A three-state model of the dipole moment μ_y of 2-borylpyrrole, bounded by hand

2-Borylpyrrole, C₄H₆BN, is the planar ring NH–C(BH₂)–CH–CH–CH, numbered 1 to 5 in that order, with B6 on C2. The ring atoms lie on a circle in the yz plane, with z pointing from its centre to N1 and numbers increasing from +z towards +y, and outside bonds are radial (120° angles within substituents). It has N1–C2 = 1.39, C2–C3 = 1.41, C3–C4 = 1.41, C4–C5 = 1.40, C5–N1 = 1.35, C2–B6 = 1.51, N–H = 1.01, B–H = 1.19 and C–H = 1.09 Å. Take the Coulomb Hamiltonian Ĥ of 6 π electrons (36 more are frozen) in 6 orbitals: π₁² π₂² π₃² of Hartree–Fock (RHF) in cc-pVDZ, and the 3 virtual π combinations closest to the STO-3G space. A is the dipole moment μ_y, Σqy over all charges q, about the centre of nuclear charge (in D).

Keep only the RHF determinant Φ and the normalized parts π₃² → π₄² of ĤΦ and π₃ → π₄ of AΦ. In that order, rounding defines a finite model. With rows separated by semicolons, the energy above Φ's, in 0.01 Eh, is
H = [0, 6, 0; 6, 63, −6; 0, −6, 31],
and A = −2.096 + 0.1B, with
B = [0, 0, 57; 0, −105, 57; 57, 57, −53].
Enclose ⟨B⟩ in the lowest eigenvector ψ of H, whose eigenvalue is E₀. Bounds are rounded outwards.

The bounds on s² and 2sΔ, and the second proof's energy U, are rounded up before they are used. Widths and the percentage come from the printed numbers.

Without its first row and column, H has Gershgorin discs that start at 63 − 6 = 57 and 31 − 6 = 25. By interlacing, its second eigenvalue is at least β = 25. The discs of B give −167 ≤ B ≤ 61. A trial vector with mean energy U and variance σ² is within an angle of ψ whose sine s obeys s² ≤ σ²/(σ² + (β − U)²). If B has mean b and variance Δ² in it, splitting ψ along and across it gives b − 2sΔ − s²(b + 167) ≤ ⟨B⟩ ≤ b + 2sΔ + s²(61 − b).

Φ itself has U = b = 0, σ² = 6² = 36 and Δ² = 57² = 3249. So s² ≤ 36/(36 + 25²) ≈ 0.0545, 2sΔ ≤ 26.7, and ⟨B⟩ lies in [−36, 31].

First-order perturbation theory gives (1, −6/63, 0/31), and 20 times that rounds to v = (20, −2, 0). Then v·v = 404, Hv = (−12, −6, 12) and Bv = (0, 210, 1026), so U = −228/404 ≈ −0.564356, σ² = 324/404 − U² ≈ 0.48348, b = −420/404 ≈ −1.040 and Δ² = 1096776/404 − b² ≈ 2714. So s² ≤ 0.48348/(0.48348 + 25.564²) ≈ 0.000740, 2sΔ ≤ 2.84, and ⟨B⟩ lies in [−4.1, 1.9].

Correcting each entry but the first by its residual over H_ii − U gives (20, −2 + 7.1/63.6, −12/31.6), and 5 times that rounds to v = (100, −9, −2). Then v·v = 10085, Hv = (−54, 45, −8) and Bv = (−114, 831, 5293), so U = −5789/10085 ≈ −0.574021, σ² = 5005/10085 − U² ≈ 0.16678, b = −29465/10085 ≈ −2.922 and Δ² = 28719406/10085 − b² ≈ 2839. So s² ≤ 0.16678/(0.16678 + 25.574²) ≈ 0.000255, 2sΔ ≤ 1.71, and ⟨B⟩ lies in [−4.7, −1.1].

Correcting each entry but the first by its residual over H_ii − U gives (100, −9 − 39.8/63.6, −2 + 9.1/31.6), and 5 times that rounds to v = (500, −48, −9). Then v·v = 252385, Hv = (−288, 30, 9) and Bv = (−513, 4527, 26241), so U = −145521/252385 ≈ −0.5765833944, σ² = 83925/252385 − U² ≈ 7.9275×10⁻⁵, b = −709965/252385 ≈ −2.813 and Δ² = 709346979/252385 − b² ≈ 2803. So s² ≤ 7.9275×10⁻⁵/(7.9275×10⁻⁵ + 25.577²) ≈ 1.22×10⁻⁷, 2sΔ ≤ 0.0370, and ⟨B⟩ lies in [−2.851, −2.776].

A second proof needs no gap. If H + λB − L is positive, its mean in ψ gives λ⟨B⟩ ≥ L − E₀ ≥ L − U, with U = −0.57658 from the last v. Each L is just under the lowest eigenvalue of H + λB, found numerically, at the best of 12 round λ of each sign. For λ = 0.001 and L = −0.57953 that matrix is [0.57953, 6, 0.057; 6, 63.47453, −5.943; 0.057, −5.943, 31.52653]. Eliminating from the last row up, exactly but shown rounded, leaves [0.579427, 6.010745; 6.010745, 62.354228], and finally 0.579427 − 6.010745²/62.354228 ≈ 1×10⁻⁵. All pivots are positive, so ⟨B⟩ ≥ (−0.57953 + 0.57658)/0.001 = −2.95.

For λ = −0.001 and L = −0.57384 that matrix is [0.57384, 6, −0.057; 6, 63.67884, −6.057; −0.057, −6.057, 31.62684]. Eliminating from the last row up, exactly but shown rounded, leaves [0.573737, 5.989084; 5.989084, 62.518836], and finally 0.573737 − 5.989084²/62.518836 ≈ 4×10⁻⁶. All pivots are positive, so ⟨B⟩ ≤ (−0.57384 + 0.57658)/(−0.001) = −2.74.

The first proof's best interval is 2.8 times narrower than the second's. Together they put ⟨B⟩ in [−2.851, −2.776], and this model's ⟨A⟩ in [−2.3811, −2.3736] D. Diagonalization (uncertified) gives E₀ = −0.57659, a second eigenvalue of 29.9 against β = 25, and ⟨B⟩ = −2.842, of whose size the width is 2.6%. With all ¹A′ states of these orbitals, ⟨A⟩ would be −2.08; the bounds cover neither the truncation nor the rounding.